Ground state of a quantum graph with two independent loops and eight Dirichlet ends

The wires are AB, BC, BD, BE, CG, FH, GJ, IK, KL, AO, EO, IO, KO of length 1; CF, DJ, EG, GI, AO, DO, FO, JO of length 2. On each, the Hamiltonian is −d²/dx². At an end marked O, ψ = 0. At the vertices A to L, ψ is continuous and its outgoing slopes add up to zero. Bound the lowest level λ₁.

Bounds are rounded outwards (lower ones down, upper ones up), and the tabulated energies are rounded up. Gaps come from the printed bounds.

The total length is 29, and cutting FH or KL would isolate a part from O, so rearrangement onto an interval with one free end gives λ₁ ≥ π²/3364 ≥ 0.00293.

The torsion function w solves −w″ = 1. Its vertex values, named after the vertices, obey Σ(own − neighbour's)/ℓ = Σℓ/2, summed over a vertex's wires, of lengths ℓ:

5A − 2B = 4
−A + 4B − C − D − E = 2
−2B + 5C − F − 2G = 4
−2B + 4D − J = 5
−2B + 5E − G = 4
−C + 4F − 2H = 5
−2C − E + 6G − I − 2J = 6
−2F + 2H = 1
−G + 5I − 2K = 4
−D − 2G + 4J = 5
−2I + 6K − 2L = 3
−2K + 2L = 1

So (A, B, C, D, E, F, G, H, I, J, K, L) = (1462, 2655, 3380, 2676, 2102, 3190, 3200, 3440, 1550, 2894, 1275, 1525)/500.

wire | ℓ | w, with x from the first end | maximum | ∫w | ∫w²
AB | 1 | 731/250 + 1443x/500 − x²/2 | 5.310 at B | 4.20 | 18.12
BC | 1 | 531/100 + 39x/20 − x²/2 | 169/25 at C | 6.12 | 37.61
BD | 1 | 531/100 + 271x/500 − x²/2 | 5.457 at x = 271/500 | 5.41 | 29.32
BE | 1 | 531/100 − 303x/500 − x²/2 | 5.310 at B | 4.84 | 23.53
CF | 2 | 169/25 + 81x/100 − x²/2 | 7.088 at x = 81/100 | 13.81 | 95.38
CG | 1 | 169/25 + 7x/50 − x²/2 | 6.770 at x = 7/50 | 6.66 | 44.41
DJ | 2 | 669/125 + 609x/500 − x²/2 | 6.094 at x = 609/500 | 11.81 | 69.77
EG | 2 | 1051/250 + 1049x/500 − x²/2 | 32/5 at G | 11.27 | 64.36
FH | 1 | 319/50 + x − x²/2 | 172/25 at H | 6.71 | 45.09
GI | 2 | 32/5 − 13x/20 − x²/2 | 32/5 at G | 61/6 | 53.54
GJ | 1 | 32/5 − 14x/125 − x²/2 | 32/5 at G | 6.18 | 38.19
IK | 1 | 31/10 − x/20 − x²/2 | 31/10 at I | 2.91 | 8.49
KL | 1 | 51/20 + x − x²/2 | 61/20 at L | 2.88 | 8.34
AO | 2 | 731/250 − 231x/500 − x²/2 | 2.924 at A | 3.59 | 7.92
AO | 1 | 731/250 − 303x/125 − x²/2 | 2.924 at A | 1.55 | 3.10
DO | 2 | 669/125 − 419x/250 − x²/2 | 5.352 at D | 6.02 | 22.93
EO | 1 | 1051/250 − 463x/125 − x²/2 | 4.204 at E | 2.19 | 6.25
FO | 2 | 319/50 − 219x/100 − x²/2 | 6.380 at F | 7.05 | 31.66
IO | 1 | 31/10 − 13x/5 − x²/2 | 31/10 at I | 49/30 | 3.47
JO | 2 | 1447/250 − 947x/500 − x²/2 | 5.788 at J | 6.45 | 26.46
KO | 1 | 51/20 − 41x/20 − x²/2 | 51/20 at K | 1.36 | 2.39

For a positive function, the least value of −w″/w is a lower bound (Barta), so λ₁ ≥ 1/max w ≥ 0.1410. As a trial state, w gives λ₁ ≤ ∫w/∫w² ≈ 122.8/640.3, at most 0.1918.

Grounding one more vertex (ψ = 0 there) gives a lowest level of at most λ₂. The new torsion function peaks at 6.473 for A, 5.189 for B, 3.936 for C, 6.026 for D, 6.060 for E, 5.436 for F, 124/25 for G, 5.819 for H, 6.648 for I, 5.912 for J, 6.932 for K and 7.015 for L. With C grounded it has A = 15287/8800, B = 8247/3520, D = 7279/2200, E = 20467/8800, F = 3, G = 259/88, H = 7/2, I = 787/352, J = 2839/800, K = 1491/704, L = 1843/704 and peaks on DJ, so Barta gives λ₂ ≥ 0.254.

With more digits, the energy of w is 122.8027/640.3237 ≈ 0.191782, and its variance is 29/640.3237 − 0.191782² ≈ 0.008509. Temple's bound is 0.191782 − 0.008509/(0.254 − 0.191782), so λ₁ ≥ 0.0550, no better than Barta's 0.1410. Each further step solves −v″ = w and replaces w by v. The table gives its energy and variance, and Temple's bound both with λ₂ ≥ 0.254 and with λ₂ ≥ 0.37, which an exact count of levels proves.

step | upper | variance | lower, with 0.254 | with 0.37 | smaller gap/upper | time so far
1 | 0.19179 | 0.008509 | 0.0550 | 0.1440 | 25% | <1 ms
2 | 0.18567 | 0.00022 | 0.1824 | 0.1844 | 0.68% | 3 ms
3 | 0.185124 | 2.8×10⁻⁵ | 0.18471 | 0.18497 | 0.083% | 6 ms
4 | 0.1850294 | 5.5×10⁻⁶ | 0.184949 | 0.184999 | 0.016% | 9 ms